Exactly solvable pieces for the spin-1/2 Heisenberg model on the stacked breathing kagome lattice, J = (−1/2, 1, 1/4)

Spins 1/2 sit on the infinite stacked breathing kagome lattice (identical layers directly above each other). Its 3D cell has three sites (A1 to A3), and A2(1,−1,0) is A2 shifted by (1,−1,0) cells. Each cell's nine bonds form three symmetry classes:
class 1, J₁ = −1/2: A1–A2, A1–A3, A2–A3 (in a layer, making triangles)
class 2, J₂ = 1: A1–A2(1,−1,0), A1–A3(0,−1,0), A2–A3(−1,0,0) (in a layer, making triangles)
class 3, J₃ = 1/4: A1–A1(0,0,1), A2–A2(0,0,1), A3–A3(0,0,1) (between layers, making chains)
H = Σ J Sᵢ·Sⱼ counts each bond once, with ħ = 1. Bound the ground-state energy per site, e.

Decimal bounds are rounded outwards (lower ones down, upper ones up). Gaps and percentages come from the printed numbers.

Let cₖ be the mean of ⟨S·S⟩ over class k. The classes have 1, 1 and 1 bonds per site, so e = −(1/2)c₁ + c₂ + (1/4)c₃. An operator inequality on a small piece, averaged over its symmetry copies, constrains c₁, c₂ and c₃ in any state. Minimizing e under such constraints gives a lower bound. A piece's sites are numbered as listed, and a sum of spins shares its letter with its quantum number.

Single bonds allow −3/4 ≤ c₁, c₂, c₃ ≤ 1/4, so e ≥ −17/16, with the optimum c = (1/4, −3/4, −3/4).

Stars.
(a) On the two-arm star {A1, A3(0,−1,0), A2(1,−1,0)}, K = S₂+S₃ and T = S₁+K give S₁·K = (1/2)T(T+1) − (1/2)K(K+1) − 3/8, with minimum −1 at (K, T) = (1, 1/2) (next 0 at (0, 1/2), then 1/2 at (1, 3/2)). Its two bonds of class 2 give 2c₂ ≥ −1, which the last optimum's −3/2 violates.
(b) On the three-arm star {A1, A1(0,0,1), A3(0,−1,0), A2(1,−1,0)}, K = S₂+S₃+S₄ and T = S₁+K give S₁·K = (1/2)T(T+1) − (1/2)K(K+1) − 3/8, with minimum −5/4 at (K, T) = (3/2, 1) (next −3/4 at (1/2, 0), then 1/4 at (1/2, 1)). Its bonds 1–3, 1–4 (class 2) and 1–2 (class 3) give 2c₂ + c₃ ≥ −5/4, which the last optimum's −9/4 violates.
By c₁ ≤ 1/4, (a) and (b), e = (1/2)(−c₁) + (1/4)(2c₂) + (1/4)(2c₂ + c₃) ≥ −1/8 − 1/4 − 5/16 = −11/16, now at c = (1/4, −1/2, −1/4).

Simplices.
(c) On the triangle {A1, A3(0,−1,0), A2(1,−1,0)}, T = S₁+S₂+S₃ gives S₁·S₂ + S₁·S₃ + S₂·S₃ = (1/2)T(T+1) − 9/8, with minimum −3/4 at T = 1/2 (next 3/4 at 3/2). Its three bonds of class 2 give 3c₂ ≥ −3/4, which the last optimum's −3/2 violates.
The new optimum also rests on a piece of an earlier kind.
(d) The two-arm star {A1, A1(0,0,1), A1(0,0,−1)} has the levels of (a). Its two bonds of class 3 give 2c₃ ≥ −1, which the last optimum's −1/2 satisfies.
By c₁ ≤ 1/4, (d) and (c), e = (1/2)(−c₁) + (1/8)(2c₃) + (1/3)(3c₂) ≥ −1/8 − 1/8 − 1/4 = −1/2, now at c = (1/4, −1/4, −1/2).

Complete multipartite pieces gain nothing, as c = (1/4, −1/4, −1/2) still satisfies both inequalities kept for these pieces: 2c₁ + 2c₃ ≥ −2, from equal weights on the square {A1, A2(0,0,1), A2, A1(0,0,1)} (opposite corners first); and 2c₂ + 2c₃ ≥ −2, from equal weights on the square {A1, A3(0,−1,1), A1(0,0,1), A3(0,−1,0)} (opposite corners first).

Pieces with weighted inner bonds.
(e) On the 5-site piece {A1, A1(0,0,1), A1(0,0,−1), A3(0,−1,0), A2(1,−1,0)}, K = S₄+S₅, L = S₂+S₃+K and T = S₁+L give 2S₁·L + S₄·S₅ = T(T+1) − L(L+1) + (1/2)K(K+1) − 3/2, with minimum −11/4 at (K, L, T) = (0, 1, 1/2) and (1, 2, 3/2) (next −7/4 at (1, 1, 1/2)). Its bonds 1–4, 1–5, 4–5 (class 2) and 1–2, 1–3 (class 3), counted with their weights, give 5c₂ + 4c₃ ≥ −11/4, which the last optimum's −13/4 violates.
By c₁ ≤ 1/4, (c) and (e), e = (1/2)(−c₁) + (11/48)(3c₂) + (1/16)(5c₂ + 4c₃) ≥ −1/8 − 11/64 − 11/64 = −15/32, now at c = (1/4, −1/4, −3/8).

Trial states give upper bounds.
Point the spins in a plane, with A1 at 0°, A2 at 0°, A3 at 0°, and turn them by 120°, 240° and 180° per cell along the three axes. Then c₁ = (1/4)cos 0°, c₂ = (1/4)cos 120° and c₃ = (1/4)cos 180°, so e ≤ −5/16 = −0.3125.
Put the whole cell up, reversing with each step along the second or third axis. Then 0 of 3, 2 of 3 and 3 of 3 bonds are antiparallel, so c = (1/4, −1/12, −1/4) and e ≤ −13/48 < −0.2708.
On each antiparallel bond of class 2, with i up and j down, now apply exp(−2iθ SˣᵢSʸⱼ), and write s = sin θ, u = cos θ. These gates commute, and a partner of spin S shortens a site's mean spin by u^(2S). Summing 2S over a site's partners gives m = 2 (A1) and 1 (A2, A3). With g = uᵐ⁻¹, a gated bond's ⟨S·S⟩ is multiplied by gᵢgⱼ + s(gᵢ + gⱼ), and any other's by u^(2S) for each partner that its ends don't share:
  c₁ = (1/12)u² + (1/6)u³
  c₂ = 1/12 − (1/6)u − (1/6)s − (1/6)su
  c₃ = −(1/6)u² − (1/12)u⁴
At s = 0.44, c ≈ (0.1879, −0.2055, −0.1886) and e ≤ −0.3466.
Or isolate the bond {A1, A1(0,0,1)} and the bonds {A2, A3(−1,0,0)} and {A2(0,0,1), A3(−1,0,1)}, repeated by (1,0,0), (0,1,0) and (0,0,2). Rotation-averaged ground states make all other bonds vanish. So e ≤ (−3/16 − 2 × 3/4)/6 = −9/32 = −0.28125.

Each row keeps the pieces above it, except in the last column. Gaps run from the exact fractions above to the −0.3466 of the gated state, relative to its magnitude.
pieces added | inequalities kept for these pieces (the strongest for each left side) | e ≥ | gap | e ≥ from these and single bonds
single bonds | 6 | −1.0625 | 207% | −1.0625
stars | 16 | −0.6875 | 98% | −0.6875
simplices | 2 | −0.5000 | 44% | −0.5625
complete multipartite pieces | 2 | −0.5000 | 44% | −0.9375
pieces with weighted inner bonds | 30 | −0.4688 | 35% | −0.6125
The last column also rests on:
  5c₂ + 2c₃ ≥ −9/4, from weights 2 (1–2, 1–3, 1–4) and 1 (3–4) on the tailed triangle {A1, A1(0,0,1), A3(0,−1,0), A2(1,−1,0)}
  for simplices, e = (1/2)(−c₁) + (1/4)c₃ + (1/3)(3c₂) ≥ −1/8 − 3/16 − 1/4 = −9/16
  for complete multipartite pieces, e = (1/2)(−c₁) + (3/4)c₂ + (1/8)(2c₂ + 2c₃) ≥ −1/8 − 9/16 − 1/4 = −15/16
  for pieces with weighted inner bonds, e = (1/2)(−c₁) + (3/20)(−c₃) + (1/5)(5c₂ + 2c₃) ≥ −1/8 − 3/80 − 9/20 = −49/80
Of the inequalities kept in all rows together, 42 aren't printed above, as no bound in the table needs them.

So −0.4688 ≤ e ≤ −0.3466. The gated state leaves slack 0.0621 in c₁ ≤ 1/4, 0.1335 in (c) and 0.9681 in (e). Multiplied by 1/2, 11/48 and 1/16, that is 25%, 25% and 50% of the gap of 0.1222. With e ≤ −0.3466, single bonds and the lettered inequalities force c₁ ≥ 0.005; −0.250 ≤ c₂ ≤ −0.096; −0.500 ≤ c₃ ≤ 0.114.